Quantum energy of scalar vibrations on the cubic net of linked octahedra at T = 1/4

The infinite cubic net of linked octahedra has sites A to F in each cell (r₁,r₂,r₃). The bonds are A–B, A–C, A–D, A–E, A–F(0,0,−1), B–C, B–D, B–E(0,−1,0), B–F, C–D(−1,0,0), C–E, C–F, D–E, D–F, E–F and their translates, where a bare letter means cell 0. Each site has one displacement u, with mass 1 and a pinning energy (1/2)u². Bonds have energy ½κ(u − u′)², with κ = 1 on every bond. With ħ and Boltzmann's constant 1, bound W, the excess of the quantum over the classical mean energy per mode.

Bounds are rounded outwards (lower ones down, upper ones up), and the gaps between them come from the printed numbers.

W is the mean of g = T(y coth y − 1), y = 2√x, over the eigenvalues x = ω² of D, the matrix of force constants. As a sum of 2Tx/(x + ν²) over Matsubara frequencies ν, g(x) has derivatives of alternating sign. The largest absolute row sum of D is 11, so x ≤ 11, and pinning gives x ≥ 1.

Summing the squares in a row of Dᵏ gives the diagonal of D²ᵏ.
D²: 6² + 5×1² = 41; D⁴: 41² + 12² + 4×10² + 4² + 8×1² = 2249; D⁶: 298² + 117² + 4×86² + 64² + 8×16² + 2×4² + 20×1² = 138273.

For k = 0, 1, …, the moments mₖ = ⟨xᵏ⟩ begin 1, 6, 41, 298, 2249, 17446, 138273, 1114826. The means of (11 − x)xᵏ begin 5, 25, 153, 1029, 7293, 53633. Those of (x − 1)xᵏ begin 5, 35, 257, 1951, 15197, 120827, and with both factors 20, 128, 876, 6264.

A Gauss, Radau or Lobatto rule replaces the spectrum by a few weighted nodes with the same moments up to order K, fixing none, one or both ends of x's range as nodes. The others are the roots of a polynomial that is orthogonal under the weight which vanishes at those ends. The rule integrates a Hermite interpolant of g, whose remainder has one sign, so rules with a node at 1 give lower bounds and the others upper bounds.
K = 1: Lobatto gives (1/2) g(1) + (1/2) g(11) ≈ 0.134 + 0.704, so W ≥ 0.838.
   Gauss gives g(6), so W ≤ 0.975.
K = 2: Radau gives (1/6) g(1) + (5/6) g(7) ≈ 0.0448 + 0.8941, so W ≥ 0.938.
   Radau gives (5/6) g(5) + (1/6) g(11) ≈ 0.724 + 0.235, so W ≤ 0.959.
K = 3: Lobatto gives (7/54) g(1) + (500/621) g(32/5) + (3/46) g(11) ≈ 0.03483 + 0.81724 + 0.09185, so W ≥ 0.9439.
   Gauss, from the roots of 5x² − 52x + 107, gives 0.33157 g((26 − √141)/5) + 0.66843 g((26 + √141)/5) ≈ 0.1964 + 0.7528, so W ≤ 0.9492.
K = 4: Radau, from the roots of 15x² − 190x + 559, gives (17/192) g(1) + 0.41455 g((95 − 8√10)/15) + 0.4969 g((95 + 8√10)/15) ≈ 0.0238 + 0.3433 + 0.5794, so W ≥ 0.9465.
   Radau, from the roots of 35x² − 330x + 579, gives 0.25381 g(2.3307) + 0.717477 g(7.09790) + (17/592) g(11) ≈ 0.13115 + 0.77642 + 0.04044, so W ≤ 0.9481.
K = 5: Lobatto, from the roots of 71x² − 822x + 2151, gives (267/3500) g(1) + 0.314053 g((411 − 90√2)/71) + 0.596014 g((411 + 90√2)/71) + (29/2125) g(11) ≈ 0.020495 + 0.235597 + 0.671566 + 0.019219, so W ≥ 0.94687.
   Gauss, from the roots of 17x³ − 271x² + 1251x − 1461, gives 0.1683 g(1.773) + 0.488424 g(5.77333) + 0.34329 g(8.3946) ≈ 0.07107 + 0.46476 + 0.41150, so W ≤ 0.94733.
K = 6: Radau, from the roots of 29x³ − 487x² + 2447x − 3413, gives (7/178) g(1) + 0.1554901 g(2.312491) + 0.495058 g(6.00378) + 0.3101258 g(8.476837) ≈ 0.0105652 + 0.0798942 + 0.4828134 + 0.3739422, so W ≥ 0.947215.
   Radau, from the roots of 267x³ − 4141x² + 18561x − 21039, gives 0.16035292 g(1.7209275) + 0.44747504 g(5.5742614) + 0.389181225 g(8.21417432) + (14/4681) g(11) ≈ 0.06620318 + 0.41645635 + 0.46042051 + 0.00421202, so W ≤ 0.947293.

Gaps are relative to the last row's midpoint, W ≈ 0.947, and K = 9 is skipped.
K | W ≥ | W ≤ | gap/W
6 | 0.947215 | 0.947293 | 0.0082%
7 | 0.947243 | 0.947269 | 0.0027%
8 | 0.9472585 | 0.9472648 | 0.00067%
10 | 0.94726032 | 0.94726083 | 5.4×10⁻⁵%
These rules and 16 exact moments took 0.2 s. The Wigner–Kirkwood series begins 2 − 164/45 + 9536/945 − 143936/4725 ≈ −22.02, with growing terms. At K = 8, knowing only x ≤ 22 gives W ≤ 0.9472667, and having no ceiling W ≤ 0.9472685, which multiply the gap by 1.3 and 1.6. A floor of 0 in place of 1 gives W ≥ 0.9472536, which multiplies it by 1.8.

Taking diagonal elements on B alone, with moments 1, 6, 41, 298, 2249, 17446, …, bounds its kinetic energy per coordinate: 0.59863016 ≤ ⟨p²/2m⟩ ≤ 0.59863042, where classically it is 1/8.